Band bottom of a base-centred orthorhombic array of quantum dots with space group Cmcm

A particle in the infinite continuum has H = −∇²/(4π²) + V. The cell is spanned by perpendicular vectors of lengths 1, 0.8 and 1.25, with the extra translation (1/2, 1/2, 0). With centres in fractional coordinates, V = −1.5 in cubes of side 0.44 (parallel to the axes) centred at (0, 1/8, 3/4) and (0, 7/8, 1/4); and V = 0 elsewhere. Bound its least energy E₀.

Bounds are rounded outwards (lower ones down, upper ones up), and each term in a sum's upper bound is rounded up. Percentage widths come from the printed numbers.

The cubes fill f = 4×0.44³ ≈ 0.340736 of the cell. So ⟨V⟩ ≈ −0.511104, its variance is σ² ≈ 0.5054, and −1.5 ≤ E₀ ≤ −0.511. Wave vectors are listed in the reciprocal basis, so exp(2πi G·r) is periodic for integers G = (h, j, l) with h + j even, and |G|² = h² + 1.5625j² + 0.64l². The ground state is periodic, and every wave but the constant has kinetic energy t = |G|² ≥ 0.64. Temple's bound fails, since 0.64 − 1.5 doesn't exceed ⟨V⟩. Capping all those t at 0.64 lowers H to 0.64 + V minus 0.64 times the projector on the constant. So E is a lower bound if 0.64 + V − E is positive, with harmonic mean at least 0.64. At E = −1.146 that mean is 1/(0.340736/0.286 + 0.659264/1.786) ≈ 0.6408.

The Fourier coefficients are V(G) = V f F S, where F is the product of sin x/x at x = π × side × each Cartesian component of G, and S is the mean of exp(−2πi G·r) over the centres. Let w sum |V(G)|² over a set of equivalent G, so that by Parseval the w total σ². Among the first shells, it vanishes for (0, 0, 1), (2, 0, 1) and (0, 0, 3). Off the constant, H ≥ t − 1.5, so by the Schur complement any E below −0.86 with Σ w/(t − 1.5 − E) ≤ ⟨V⟩ − E is a lower bound. Try E = −0.861, with F and w calculated from unrounded values:

G | count | t | F | S | w | w/(t − 0.639) ≤
(0, 0, 2) | 2 | 2.56 | 0.362 | −1 | 0.06863 | 0.0358
(1, 1, 0) | 4 | 2.5625 | 0.406 | 0.707 | 0.08621 | 0.0449
(1, 1, 1) | 8 | 3.2025 | 0.328 | 0.707 | 0.1126 | 0.0440
(2, 0, 0) | 2 | 4 | 0.133 | 1 | 0.00926 | 0.0028
(1, 1, 2) | 8 | 5.1225 | 0.147 | −0.707 | 0.0226 | 0.0051

The remaining 0.206, or 41% of σ², has t ≥ 6.25 and adds at most 0.0368. The total, 0.1694, is under ⟨V⟩ − E ≥ 0.3498, so E₀ ≥ −0.861, which beats −1.146.

Now keep all waves below t = Λ, and write [g] for a function's matrix in them. Schur's bound subtracts ([V²] − [V]²)/(Λ − 1.5 − E) from [V]. Capping the kinetic energy at Λ replaces [V] by [1/(Λ + V − E)]⁻¹ − Λ + E, since a positive g is at least [1/g]⁻¹. Either way, E is a lower bound if t plus that matrix has no eigenvalue below E.

waves | Λ | Ritz (upper) | Schur | capped | width/(⟨V⟩ − E₀) | time
1 | 0.640 | −0.51 | −1.42 | −1.15 | 517% | 5 ms
17 | 4 | −0.613 | −0.701 | −0.683 | 56% | 6 ms
43 | 8.32 | −0.627 | −0.654 | −0.652 | 20% | 10 ms
157 | 17.6 | −0.6333 | −0.6408 | −0.6405 | 5.8% | 45 ms
399 | 33.3 | −0.6343 | −0.6375 | −0.6375 | 2.6% | 0.3 s
979 | 61.6 | −0.6350 | −0.6363 | −0.6363 | 1.0% | 2.7 s

So −0.6363 ≤ E₀ ≤ −0.6350. The table's percentages take ⟨V⟩ − E₀ as 0.123896. From 157 waves on, the width falls about as Λ^−1.4. The Ritz state has kinetic energy 0.13, and 51% of its weight in the cubes, which fill 34%.

Second-order perturbation theory has Σw/t ≈ 0.0268 + 0.0336 + 0.0352 + 0.0023 + 0.0044, plus at most 0.0330. Its energy, in [−0.647, −0.613], isn't placed on either side of E₀ by these bounds.

At other strengths:

V scaled by | ⟨V⟩ | capped, one wave | E₀ from 399 waves
−1 | 0.511 | 0.165 | [0.4125, 0.4152]
0.25 | −0.128 | −0.183 | [−0.1352, −0.1349]
1 | −0.511 | −1.146 | [−0.6375, −0.6343]
4 | −2.044 | −5.594 | [−3.920, −3.887]